How much charge puts NBe¹⁰⁺'s 3dδ level at −4.5?

An electron in ℝ³ has H = −½Δ − λ(7/r_A + 4/r_B) in atomic units, with A and B fixed 0.5 apart. 3dδ is the lowest level with axial angular momentum 2. We enclose the coupling λ at which its energy is −4.5.

Bounds are rounded outwards (lower ones down, upper ones up), and the denominator ⟨P·WP⟩ is rounded down. Gaps come from the printed bounds.

Put ξ = (r_A+r_B)/0.5, η = (r_B−r_A)/0.5 and ψ = (x+iy)²e^(−0.75ξ)P(ξ,η), with AB along z. Times 2r_Ar_B, the equation becomes LP = λWP, with W = 5.5ξ + 1.5η ≥ 4 and
LP = −(ξ²−1)(P_ξξ − 1.5P_ξ) − 6ξ(P_ξ − 0.75P) − (1−η²)(P_ηη − 0.5625P) + 6ηP_η.
L is symmetric for the weight [(ξ²−1)(1−η²)]²e^(−1.5ξ), under which ξ and η are independent, with ⟨ξ⟩ = 145/39, ⟨ξ²⟩ = 619/39, ⟨ξ³⟩ = 9023/117, ⟨ξ⁴⟩ = 148199/351, ⟨η²⟩ = 1/7, ⟨η⁴⟩ = 1/21, ⟨η⁶⟩ = 5/231 and ⟨η⁸⟩ = 5/429.

λ is the lowest eigenvalue of this problem, and Temple's bound needs a floor ρ under the second. The values of 1/λ are the eigenvalues of the attraction relative to −½Δ + 4.5. For one charge Z they are (1/3)Z times 1/3 (once), 1/4, 1/5, …, from hydrogen's levels at m = 2. By Weyl's inequality, the sum's second is at most A's second plus B's first. So 1/λ₂ ≤ (7/3)(1/4) + (4/3)(1/3), and ρ = 36/37 will do. Adding the two top ones already gives λ ≥ 9/11.

L acts as
L(1) = 0.5625 + 4.5ξ − 0.5625η²,
L(η) = 6.5625η + 4.5ξη − 0.5625η³,
L(ξ) = −1.5 − 5.4375ξ + 6ξ² − 0.5625ξη²,
L(η²) = −2 + 14.5625η² + 4.5ξη² − 0.5625η⁴,
so P = 54 + ξ + 12η + 3η² has LP = 22.875 + 237.5625ξ + 78.75η + 6ξ² + 54ξη + 13.3125η² + 12.9375ξη² − 6.75η³ − 1.6875η⁴ and WP = 297ξ + 81η + 5.5ξ² + 67.5ξη + 18η² + 16.5ξη² + 4.5η³.
Then ⟨P·LP⟩/⟨P·WP⟩ ≈ 59809.922/71233.174, the mean, is between 0.839635 and 0.839636, so λ ≤ 0.839636. The residual f = LP − 0.84WP is
22.875 − 11.9175ξ + 10.71η + 1.38ξ² − 2.7ξη − 1.8075η² − 0.9225ξη² − 10.53η³ − 1.6875η⁴.
Averaged over η, f² is about 516.143 − 548.513ξ + 208.450ξ² − 33.2560ξ³ + 1.90440ξ⁴, and its exact coefficients give ⟨f²⟩ ≤ 24.7. The variance is at most ⟨f²/W⟩/⟨P·WP⟩, and W ≥ 4 puts that under 24.7/(4×71233.174) ≤ 8.67×10⁻⁵. Temple's bound, mean − variance/(ρ − mean), is λ ≥ 0.839635 − 8.67×10⁻⁵/(36/37 − 0.839636) ≥ 0.83898.

Goerisch's device recovers what W ≥ 4 wastes: for any polynomial w, ⟨f²/W⟩ ≤ 2⟨fw⟩ − ⟨Ww²⟩ + ⟨(f−Ww)²⟩/4. From 6.18 at w = 0, the best w of degrees (0,1) in ξ and η gives 5.60 (λ ≥ 0.839045), (1,2) gives 3.70 (λ ≥ 0.839245), (1,4) gives 3.59 (λ ≥ 0.839257), (2,6) gives 1.72 (λ ≥ 0.839453) and (4,8) gives 1.12 (λ ≥ 0.839517).

At w = 0, dropping any term but the 54 from 54 + ξ + 12η + 3η² leaves [0.819, 0.842] without 12η, [0.8370, 0.8399] without ξ and [0.8374, 0.8397] without 3η².

Lehmann's method maximizes Temple's bound over all P of given degrees in ξ and η, still with ρ = 36/37. The small w has the same degrees as P, and the large w, which the gap refers to, one more in ξ and two more in η. Each row raises whichever degree turns out to help more.
degrees | λ ≥ (small w) | λ ≥ (large w) | λ ≤ | gap/λ | time
(0,0) | 0.8172 | 0.8352 | 0.8418 | 0.79% | 2 ms
(0,1) | 0.8360 | 0.8385 | 0.8399 | 0.17% | 3 ms
(1,1) | 0.83788 | 0.83916 | 0.83970 | 0.064% | 8 ms
(1,2) | 0.83926 | 0.83946 | 0.83963 | 0.020% | 10 ms
(2,2) | 0.839516 | 0.839570 | 0.839615 | 0.0054% | 30 ms
(3,2) | 0.839571 | 0.839596 | 0.839613 | 0.0020% | 30 ms
(4,2) | 0.8395861 | 0.8396037 | 0.8396118 | 0.00096% | 60 ms
(4,3) | 0.8396044 | 0.8396076 | 0.8396114 | 0.00045% | 70 ms
(5,3) | 0.8396087 | 0.8396098 | 0.8396113 | 0.00018% | 0.1 s

By scaling, charges 7 and 4 at the distance 0.5λ have the energy (−4.5)/λ². By the virial theorem, distance times energy falls as they part, so NBe¹⁰⁺ at 0.5 has 3dδ below (−4.5)/0.839612 ≤ −5.359.